The one-dimensional soft-Coulomb model of [H–Li–H]⁺

Four electrons on a continuous line repel by w(r) = 1/√(r² + 0.5625), in atomic units. Fixed nuclei of charges 1, 3 and 1 at x = −4, 0 and 4 attract each with v(x) = −1/√((x + 4)² + 0.5625) − 3/√(x² + 0.5625) − 1/√((x − 4)² + 0.5625). E is the lowest singlet. Nuclear repulsion is not included.

Bounds, including those on v, orbital energies and Onsager's cost, are rounded outwards (lower ones down, upper ones up). Gaps and the percentage recovered come from the printed numbers.

Cutting the line at ±11 with Neumann conditions can only lower E, and v ≥ −0.481 outside. With one, two, three or four electrons out there, their repulsion dropped and the rest bounded as below, the energy is at least −7.278 − 0.481 = −7.759, −6.033 − 2 × 0.481 = −6.995, −3.514 − 3 × 0.481 = −4.957 or −4 × 0.481 = −1.924. So a lower bound for |x| < 11 holds on the whole line, up to −7.759.

At the nuclei, v(0) = −1/√16.5625 − 4 − 1/√16.5625 = −4.491 and v(4) = −1/√64.5625 − 3/√16.5625 − 4/3 = −2.195. Inside the cuts, orbitals 1 to 6 have energies of at least −3.514, −2.192, −1.839, −1.708, −1.375, −1.032. Dropping w gives E ≥ −2 × 3.514 − 2 × 2.192 = −11.412.

Onsager: w is positive definite, so the four electrons with countercharges 0.6, 1.9 and 0.6 at −4, 0 and 4 have energy ≥ 0, self-terms included. In place of their repulsion, v becomes −0.4/√((x + 4)² + 0.5625) − 1.1/√(x² + 0.5625) − 0.4/√((x − 4)² + 0.5625), at a cost of ½(4 + 0.6² + 1.9² + 0.6²)w(0) + 2.28w(4) + 0.36w(8) ≤ 6.159. The new levels inside the cuts give E ≥ −2 × 1.159 − 2 × 0.682 − 6.159 = −9.841, recovering 51% of w's effect (about 3.07).

A preliminary trial state gives E ≤ −8.32. Bazley's inequality w ≥ P[P(w + c)⁻¹P]⁻¹P − c holds for any projection P and shift c > 0. If P keeps the orbital products with energy under the cutoff −8.32 + 6c, all others stay at or above −8.32, and a finite matrix gives the bound. Projected singly, the pairs in the orbitals (1,1,2,2), even or odd under exchange, would trade means for harmonic means:
pair | number | ⟨w⟩ | 1/⟨1/(w + 0.02)⟩ − 0.02
(1,1) even | 1 | 1.022 | 0.938
(1,2) odd | 3 | 0.724 − 0.110 ≈ 0.614 | 0.533
(1,2) even | 1 | 0.724 + 0.110 ≈ 0.834 | 0.680
(2,2) even | 1 | 0.674 | 0.492
First order is about −11.412 + 1.022 + 3 × 0.614 + 0.834 + 0.674 ≈ −7.040. The cutoff −8.2 keeps 92 singlets and gives −8.388. The best trial state's main configurations in the first eight orbitals have these uncertified weights.
orbitals | energy | in that matrix's lowest state | in the best trial state
(1,1,3,3) | −2 × 3.514 − 2 × 1.839 = −10.706 | 0.3392 | 0.3316
(1,1,4,4) | −2 × 3.514 − 2 × 1.708 = −10.444 | 0.2891 | 0.2903
(1,1,2,4) | −2 × 3.514 − 2.192 − 1.708 = −10.928 | 0.1904 | 0.1938
(1,1,3,5) | −2 × 3.514 − 1.839 − 1.375 = −10.242 | 0.1183 | 0.1152
(1,1,2,2) | −2 × 3.514 − 2 × 2.192 = −11.412 | 0.0269 | 0.0277
(1,1,4,6) | −2 × 3.514 − 1.708 − 1.032 = −9.768 | 0.0150 | 0.0144
(1,1,5,5) | −2 × 3.514 − 2 × 1.375 = −9.778 | 0.0100 | 0.0101
all others | – | 0.0111 | 0.0169

Rayleigh–Ritz with walls at ±11 gives upper bounds, and gaps are relative to w's effect, 3.07.
c | cutoff | Neumann states | lower | upper | gap | time
0.02 | −8.2 | 92 | −8.388 | −8.329 | 1.9% | 70 ms
0.2 | −7.12 | 255 | −8.362 | −8.338 | 0.78% | 0.11 s
0.5 | −5.32 | 983 | −8.3491 | −8.3418 | 0.24% | 0.53 s
So −8.3491 ≤ E ≤ −8.3418. The trial state has ⟨Σw⟩ ≈ 2.24 and largest natural occupations 1.993, 1.075, 0.924, 0.007, with 0.97, 2.06 and 0.97 electrons nearest to x = −4, 0 and 4.

Moving the three nuclei gives:
spacings | nuclear repulsion | that plus E
3, 3 | 6w(3) + w(6) = 2.1057 | [−6.754, −6.738]
3.5, 3.5 | 6w(3.5) + w(7) = 1.8183 | [−6.758, −6.743]
4, 4 | 6w(4) + w(8) = 1.59876 | [−6.7504, −6.7430]
4.5, 4.5 | 6w(4.5) + w(9) = 1.4259 | [−6.753, −6.737]
5.5, 5.5 | 6w(5.5) + w(11) = 1.1716 | [−6.746, −6.728]